Local energies of the spin-(½, 1) XXZ bond-alternating chain with single-ion anisotropy and rhombic anisotropy

Each cell n ∈ ℤ has spins aₙ and bₙ of lengths ½ and 1 (ħ = 1), and

H = Σₙ [aˣₙbˣₙ + aʸₙbʸₙ − 0.5 aᶻₙbᶻₙ + 2 (bˣₙaˣₙ₊₁ + bʸₙaʸₙ₊₁) − bᶻₙaᶻₙ₊₁ + (bᶻₙ)² − 0.1 [(bˣₙ)² − (bʸₙ)²]].

Bound the ground-state energy per cell, e, by Barta's inequality with Jastrow functions.

Bounds are rounded outwards (lower ones down, upper ones and ⟨H⟩ up), but values after ≈ are rounded to the nearest. Gaps come from the printed bounds.

Turning every aₙ by π about z leaves no positive off-diagonal element. The ground state is then nonnegative, so for any ψ > 0, e is an average of the local energy Hψ/ψ per cell over configurations, and at least its minimum. For spins of length s and z component m, put ψ = φ Π √binomial(2s, s + m). A step from m to m ± 1 then contributes s ∓ m in place of a square root. A pattern lists the sites in the order a₁, b₁, a₂, … and repeats. In patterns, +, 0 and − are m = 1, 0 and −1.

For φ = 1 the local energy is 0.15 on ↑+, −1.5 on ↑0, −1.35 on ↑−, −0.675 on ↑+↑0 and −1.425 on ↑0↑−, and a search of all patterns finds nothing lower than −1.5.

For φ = Πₙ u^(2 aᶻₙbᶻₙ) v^((bᶻₙ)²) w^(2 bᶻₙaᶻₙ₊₁), lowering aᶻₙ and raising bᶻₙ multiplies φ by u^(−2bᶻₙ − 1) v^(2bᶻₙ + 1) w^(−2bᶻₙ₋₁ + 2aᶻₙ₊₁); lowering bᶻₙ and raising aᶻₙ₊₁, by u^(−2aᶻₙ + 2bᶻₙ₊₁) v^(−2bᶻₙ + 1) w^(2bᶻₙ − 1); lowering bᶻₙ twice, by u^(−4aᶻₙ) w^(−4aᶻₙ₊₁) (with the values before the move).

pattern | local energy | at u = 24/25, v = 19/25, w = 6/7
↑+ | 0.25 − 0.1u⁻²w⁻² | 0.1023
↑0 | −0.5u⁻¹vw − uvw⁻¹ | −1.1905
↑− | 1.75 − uv⁻¹w³ − 0.1u²w² − 2u³v⁻¹w | −1.1088
↑+↑0 | 0.125 − 0.05u⁻²w⁻² − 0.75u⁻¹vw⁻¹ | −0.6416
↑+↓− | 1.25 − 2u⁻³v⁻¹w − 0.1u⁻²w² | −1.3792
↑0↓0 | −1.5u⁻¹vw⁻¹ | −1.3854
↑−↓+ | 0.75 − uv⁻¹w⁻³ − 0.1u²w⁻² | −1.3813
↑0↓+↓0↑− | 0.875 − 0.25u⁻¹vw − 1.5uv⁻¹w − 0.5uvw⁻¹ − 0.05u²w² | −1.3782

Each piece of the local energy depends on at most four consecutive spins, so a configuration is a path through overlapping words, and the lowest is a cycle. The table shows a few, including the lowest from a search of them all, the pattern ↑0↓0, so e ≥ −133/96 ≈ −1.3854.

A matrix-product state of bond dimension 32 gives e ≤ −1.249. Each row below optimizes one factor for every product of z components of its type and of even degree. Distances count places in the order above. The factors printed above were simplified, so a row of the same type can do better. A gap is the distance to −1.249 as a fraction of that bound's depth below the infinite-temperature energy of 2/3.

products | factors | e ≥ | gap | some lowest patterns | ⟨H⟩ in ψ | time
one site | 1 | −1.452 | 11% | ↓+, ↓0 | −1.064 | 0.01 s
pairs, distance ≤ 1 | 3 | −1.382 | 6.9% | ↑+↓−, ↑0↓0, ↑−↓+ | −1.186 | 0.02 s
pairs, distance ≤ 2 | 5 | −1.344 | 5.0% | ↑+↓−, ↑0↓0, ↑−↓+ | −1.217 | 0.03 s
pairs, distance ≤ 3 | 7 | −1.302 | 2.8% | ↑0↓0, ↑+↑−↓−↓+, ↑0↑0↓0↓+↓0↑− | −1.228 | 0.06 s
pairs, distance ≤ 4 | 9 | −1.295 | 2.4% | ↑0↓0, ↓+↓0, ↑+↑−↓−↓+ | −1.231 | 0.2 s
degree ≤ 4, distance ≤ 2 | 9 | −1.343 | 4.9% | ↑+↓−, ↑0↓0, ↑−↓+ | −1.220 | 0.05 s
degree ≤ 4, distance ≤ 3 | 19 | −1.298 | 2.6% | ↑0↓0, ↑+↑+↓−↓−, ↑+↑−↓−↓+ | −1.233 | 0.2 s

So local energies and that state give −1.295 ≤ e ≤ −1.249. The lower bound comes from the optimized factors of the row “pairs, distance ≤ 4”, by a separate certificate that is not printed. For comparison, locally translation-invariant density matrices on six spins give e ≥ −1.270 (0.4 s), a gap of 0.021, which is 2.2 times narrower than the 0.046 of local energies. Altogether, with those density matrices, −1.270 ≤ e ≤ −1.249.